Glauber dynamics of a lattice gas on the centred square lattice

Every site of the centred square lattice (each corner site has 4 axial bonds and 4 diagonal bonds; each centre site has 4 diagonal bonds) has a particle (●) or none (○). A configuration's weight has a factor 1/3 per axial bond with both ends occupied, 1/2 per diagonal bond with both ends occupied, 2/3 per particle on corner sites and 3/2 per particle on centre sites. At rate 1 each site is redrawn given the rest. Bound the generator's least nonzero decay rate Δ, for all large periodic systems whose sides are multiples of 6 cells.

All bounds and ranges are rounded outwards (lower limits down, upper ones up). The percentage width comes from the printed bounds.

Dobrushin's bound. A one-site difference between two coupled copies heals at rate 1. It spreads to a neighbour no faster than its influence, the total variation by which it changes that neighbour's law. So Δ ≥ 1 − Σ influence. Throughout, outside neighbours are treated as independent, even if shared or adjacent, which only adds cases. A site's law, as one neighbour (the partner) changes, with one row for each value of its odds:
other neighbours | odds ●:○ without the partner | P(●) if the partner is ●, ○ | influence
corner site, axial bond (largest only):
axial ●○○, diagonal ●○○○ | 1:9 | 1/28, 1/10 | 9/140
axial ●○○, diagonal ○○○○ | 2:9 | 2/29, 2/11 | 36/319
axial ○○○, diagonal ●●○○ | 1:6 | 1/19, 1/7 | 12/133
axial ○○○, diagonal ●○○○ | 1:3 | 1/10, 1/4 | 3/20
axial ○○○, diagonal ○○○○ | 2:3 | 2/11, 2/5 | 12/55
corner site, diagonal bond (largest only):
axial ●○○○, diagonal ●○○ | 1:9 | 1/19, 1/10 | 9/190
axial ●○○○, diagonal ○○○ | 2:9 | 1/10, 2/11 | 9/110
axial ○○○○, diagonal ●●○ | 1:6 | 1/13, 1/7 | 6/91
axial ○○○○, diagonal ●○○ | 1:3 | 1/7, 1/4 | 3/28
axial ○○○○, diagonal ○○○ | 2:3 | 1/4, 2/5 | 3/20
centre site, diagonal bond:
diagonal ●●● | 3:16 | 3/35, 3/19 | 48/665
diagonal ●●○ | 3:8 | 3/19, 3/11 | 24/209
diagonal ●○○ | 3:4 | 3/11, 3/7 | 12/77
diagonal ○○○ | 3:2 | 3/7, 3/5 | 6/35
Here weighting corner and centre sites 2:1 multiplies each term by the neighbour's weight over the site's, and 1 − max(4·12/55 + 2·6/35, 8·0.15) is about −0.22, so it fails.

Pairs. Minus the generator is a sum H of projectors hₓ = 1 − (conditional average over site x), which commute unless adjacent, so H² ≥ H + Σ{h,h′} over bonds. Also {h,h′} ≥ −c(th + h′/t) for any t > 0, with c the two sites' maximal correlation given the rest. The largest distinct values:
bond | their odds without each other | joint weights | c²
axial | 2:9, 2:3 | [[4,18], [54,81]] | 648²/(22·135·58·99) = 432/17545
axial | 1:3, 1:3 | [[1,9], [9,27]] | 54²/(10·36·10·36) = 9/400
axial | 1:3, 2:3 | [[2,9], [18,27]] | 108²/(11·45·20·36) = 9/275
axial | 2:3, 2:3 | [[4,18], [18,27]] | 216²/(22·45·22·45) = 144/3025
diagonal | 1:3, 3:2 | [[3,4], [18,12]] | 36²/(7·30·21·16) = 9/490
diagonal | 2:3, 3:8 | [[3,16], [9,24]] | 72²/(19·33·12·40) = 18/1045
diagonal | 2:3, 3:4 | [[3,8], [9,12]] | 36²/(11·21·12·20) = 9/385
diagonal | 2:3, 3:2 | [[3,4], [9,6]] | 18²/(7·15·12·10) = 9/350
So c ≤ 12/55 on axial bonds and 0.1604 on diagonal bonds. Then weighting corner and centre sites 7:4 multiplies each term by the neighbour's weight over the site's, and 1 − max(4·12/55 + (16/7)·0.1604, 7·0.1604) is about −0.24, so it fails.

Clusters. A semidefinite program shares the products in H² among the bonds and the connected sets of k sites, so that each set's Σb{h,h′} + Σah is ≥ 0 for every boundary. Then Δ ≥ 1 − Σa, summed over the sets that contain a site.
k | shapes | boundary cases | Δ ≥ (each a constant) | Δ ≥ (each a depends on the neighbours) | unknowns in the latter | seconds
2 | 2 | 290 | fails (≈ −0.21) | 0.217 | 88 | 0.1
3 | 5 | 5908 | 0.193 | 0.446 | 471 | 23
Without the positive products of non-neighbours, k = 3 gives 0.439.

Upper bound. Δ ≤ ⟨H²⟩/⟨H⟩ for any test function. Take Σεₓuₓ, with u = 1, 0 on ●, ○ and ε having phases in multiples of π/3 whose differences have mean cosine −1 on axial bonds and 0 on diagonal bonds (averaging over the pattern's symmetric images gives every such bond that mean), of size 4:1 on corner and centre sites. With dₓ = hₓuₓ, the ratio is 1 + 2Σ_bonds Re(ε*ε′)⟨dd′⟩/Σ_sites |ε|²⟨d²⟩. Each average lies between its extremes over all boundary conditions of a surrounding patch:
patch | ⟨d²⟩ corner | ⟨d²⟩ centre | ⟨dd′⟩ axial | ⟨dd′⟩ diagonal | Δ ≤
14 sites (0.1 s) | 0.067 to 0.12 | 0.236 to 0.241 | 0.0051 to 0.0135 | 0.0113 to 0.02 | 0.849
20 sites (2 s) | 0.074 to 0.109 | 0.238 to 0.24 | 0.0053 to 0.0105 | 0.0124 to 0.0183 | 0.830
Per cell, the last is 1 + (−64·0.0053)/(16·0.109 + 0.24). So 0.446 ≤ Δ ≤ 0.830, a width of 46% of the upper bound.